Electrons at fillings 1/7, 1/3 and 1/2 of bilayer graphene's N = 2 Landau level, above a metal gate

Spin-polarized electrons on the infinite plane are confined to bilayer graphene's N = 2 Landau level, with ν particles per flux quantum. Lengths are in magnetic lengths ℓ, and energies in e²/ℓ. A metal plane at distance 6 gives each charge an opposite image. The pair potential is v(r) = 1/r − 1/√(r² + 144), with transform v̂(k) = 2π(1 − exp(−12k))/k. The level's form factor is F = 1 − (1/2)x + (1/16)x², with x = k². We bound ε, the least interaction energy per particle less the uniform mean field, in this projected model.

Bounds are rounded outwards: lower ones and their terms down, and upper ones (the trial states' energies) up. Gaps and percentages come from the printed numbers.

The guiding centres Rⱼ have a structure factor s = ⟨|Σⱼ exp(ik·Rⱼ)|²⟩/N ≥ 0, averaged over angles and without the mean density's peak. Write x = k² and [f] = ∫s f exp(−x/2) dx. A particle has on average aₘ = 2ν − 2(−1)ᵐ + [Lₘ] ≥ 0 partners of relative angular momentum m, with Laguerre's Lₘ(x). The statistics make aₘ = 0 for even m. With U = (1 − (1/2)x + (1/16)x²)² v̂/(4π), ε = ε₀ + [U]/2, where ε₀ = −½∫U exp(−x/2) dx = −0.33369, rounded down. Since s ≥ 0, any W ≤ U has [W] ≤ [U]. A certificate is a W whose moment the constraints bound from below. Interval arithmetic proves each inequality for all x > 0.

Those are the pair constraints. For three-fermion operators O, ⟨O†O + OO†⟩ ≥ 0 gives matrix conditions on the same unknowns. T2 is for a pair with odd m and a hole with angular momentum j about it, up to some m + j. Its diagonal is aₘ/4 + [ψ] ≥ 1, where ψ = 2(i!/(i + l)!) xˡ Lᵢ⁽ˡ⁾(x)² exp(−x/2), i = min(m, j) and l = |m − j|. T1 is for three particles, up to some total angular momentum, and starts with 3a₁ + a₃ ≥ 16 − 16/(3ν).

ν = 1/7.
W = 0.239L₀ + 0.146L₁ + 0.089L₂ + 0.033L₃ + 0.027L₄ + 0.007L₅ = 0.541 − 0.566x + 0.42x²/2 − 0.211x³/6 + 0.062x⁴/24 − 0.007x⁵/120 ≤ U

x | 0.5 | 1.3 | 2 | 5.1 | 7 | 13.1
U | 0.4144 | 0.0910 | 0.0221 | 0.0013 | 0.0598 | 3.700
W | 0.3063 | 0.0900 | 0.0071 | −0.0020 | 0.0290 | 3.681

So [W] = 0.338 − 1.082ν + 0.146a₁ + 0.033a₃ + 0.007a₅, and ε ≥ −0.33369 + 0.09171 = −0.24198.

ν = 1/3.
W = 0.0951L₀ + 0.0492L₁ + 0.0312L₂ + 0.0116L₄ + 0.0009L₅ = 0.188 − 0.1625x + 0.1098x²/2 − 0.0554x³/6 + 0.0161x⁴/24 − 0.0009x⁵/120 ≤ U

x | 0.5 | 1 | 2.4 | 4 | 7.7 | 10 | 15 | 22.3
U | 0.4144 | 0.1582 | 0.0083 | 0 | 0.1319 | 0.8005 | 7.383 | 46.39
W | 0.1194 | 0.0718 | 0.0082 | −0.0105 | 0.1316 | 0.7780 | 7.206 | 46.01

So [W] = 0.1756 − 0.376ν + 0.0492a₁ + 0.0009a₅, and ε ≥ −0.33369 + 0.02513 = −0.30856.

ν = 1/2. Use T2 for m = 1 and j = 4, with ψ = (1/12)x³(4 − x)² exp(−x/2). The optimum with pair constraints alone violates it, with a₁/4 + [ψ] = 0.529.
W = 0.1477L₀ + 0.0993L₁ + 0.0489L₂ + 0.031L₃ + 0.0227L₄ − 0.0018L₆ + 0.0252ψ = 0.3478 − 0.3701x + 0.2511x²/2 − 0.0858x³/6 − 0.0043x⁴/24 + 0.0108x⁵/120 − 0.0018x⁶/720 + 0.0252ψ ≤ U

x | 0.5 | 1 | 2.4 | 5 | 7 | 10 | 18.9
U | 0.4144 | 0.1582 | 0.0083 | 0.0009 | 0.0598 | 0.8005 | 22.14
W | 0.1948 | 0.1003 | 0.0082 | 0.0003 | −0.0118 | 0.1195 | 22.14

So [W] ≥ 0.01713 + 0.0252(a₁/4 + [ψ] − 1) + 0.031(3a₁ + a₃ − 16/3), and ε ≥ −0.33369 + 0.00856 = −0.32513.

Upper bounds come from Hartree–Fock states. Uniform occupation gives νε₀, and each density wave adds its direct energy less its exchange. One crystal with nearly the same aₘ as another is left out.

State | ν = 1/7 | ν = 1/3 | ν = 1/2
uniform occupation | −0.0476 | −0.1112 | −0.1668
stripes | −0.1810 (period 5.8) | −0.2466 (period 4.6) | −0.2732 (period 4.3)
triangular Wigner crystal | −0.2199 | −0.2725 | −0.2824
triangular crystal of 2-particle bubbles | −0.1129 | −0.2428 | −0.2775
triangular crystal of 3-particle bubbles | – | −0.2008 | −0.2652
triangular crystal of 4-particle bubbles | – | −0.1568 | −0.2485

Optimized lower bounds follow, first from the pair constraints up to a given m, and last with one group of them left out.

Constraints | ν = 1/7 | ν = 1/3 | ν = 1/2 | Time
s ≥ 0 alone | −0.3337 | −0.3337 | −0.3337 | –
m ≤ 1 | −0.3253 | −0.3330 | −0.3337 | 0.04 s
m ≤ 3 | −0.2818 | −0.3215 | −0.3337 | 0.04 s
m ≤ 5 | −0.2406 | −0.3085 | −0.3337 | 0.04 s
m ≤ 7 | −0.2330 | −0.3071 | −0.3315 | 0.05 s
m ≤ 11 | −0.2304 | −0.3065 | −0.3314 | 0.09 s
m ≤ 15 | −0.2304 | −0.3061 | −0.3314 | 0.1 s
m ≤ 19 | −0.2303 | −0.3060 | −0.3314 | 0.1 s
pairs and T1 to 15 | −0.2303 | −0.3060 | −0.3188 | 0.2 s
pairs and T2 to 4 | −0.2303 | −0.3060 | −0.3310 | 0.1 s
pairs and T2 to 10 | −0.2303 | −0.3042 | −0.3157 | 0.3 s
pairs and T1 to 15 and T2 to 16 | −0.2300 | −0.3001 | −0.3141 | 1 s
m ≤ 19 without the statistics' zeros | −0.2303 | −0.3077 | −0.3316 | –
m ≤ 19 without aₘ ≥ 0 | −0.3298 | −0.3306 | −0.3314 | –

With gaps relative to the best trial state's gain over uniform occupation:
At ν = 1/7, −0.2300 ≤ ε ≤ −0.2199 (5.9%); T1 and T2 close 2.9% of the gap that pairs leave.
At ν = 1/3, −0.3001 ≤ ε ≤ −0.2725 (17%); T1 and T2 close 18% of the gap that pairs leave.
At ν = 1/2, −0.3141 ≤ ε ≤ −0.2824 (27%); T1 and T2 close 35% of the gap that pairs leave.

The first amplitudes at the relaxations' optima are uncertified, and 0 means under 0.0005.

m | 1 | 3 | 5 | 7
pseudopotential Vₘ | 0.391 | 0.225 | 0.158 | 0.119
ν = 1/7: aₘ with pair constraints | 0 | 0 | 0 | 0
with T1 and T2 | 0 | 0 | 0 | 0
in the best trial state | 0 | 0.01 | 0.10 | 0.39
ν = 1/3: aₘ with pair constraints | 0 | 1.19 | 1.85 | 4.10
with T1 and T2 | 0 | 1.64 | 1.89 | 0.98
in the best trial state | 0.28 | 1.40 | 2.08 | 1.52
ν = 1/2: aₘ with pair constraints | 0.17 | 4.70 | 1.36 | 0
with T1 and T2 | 0.72 | 3.18 | 2.02 | 1.30
in the best trial state | 1.18 | 2.57 | 1.99 | 1.50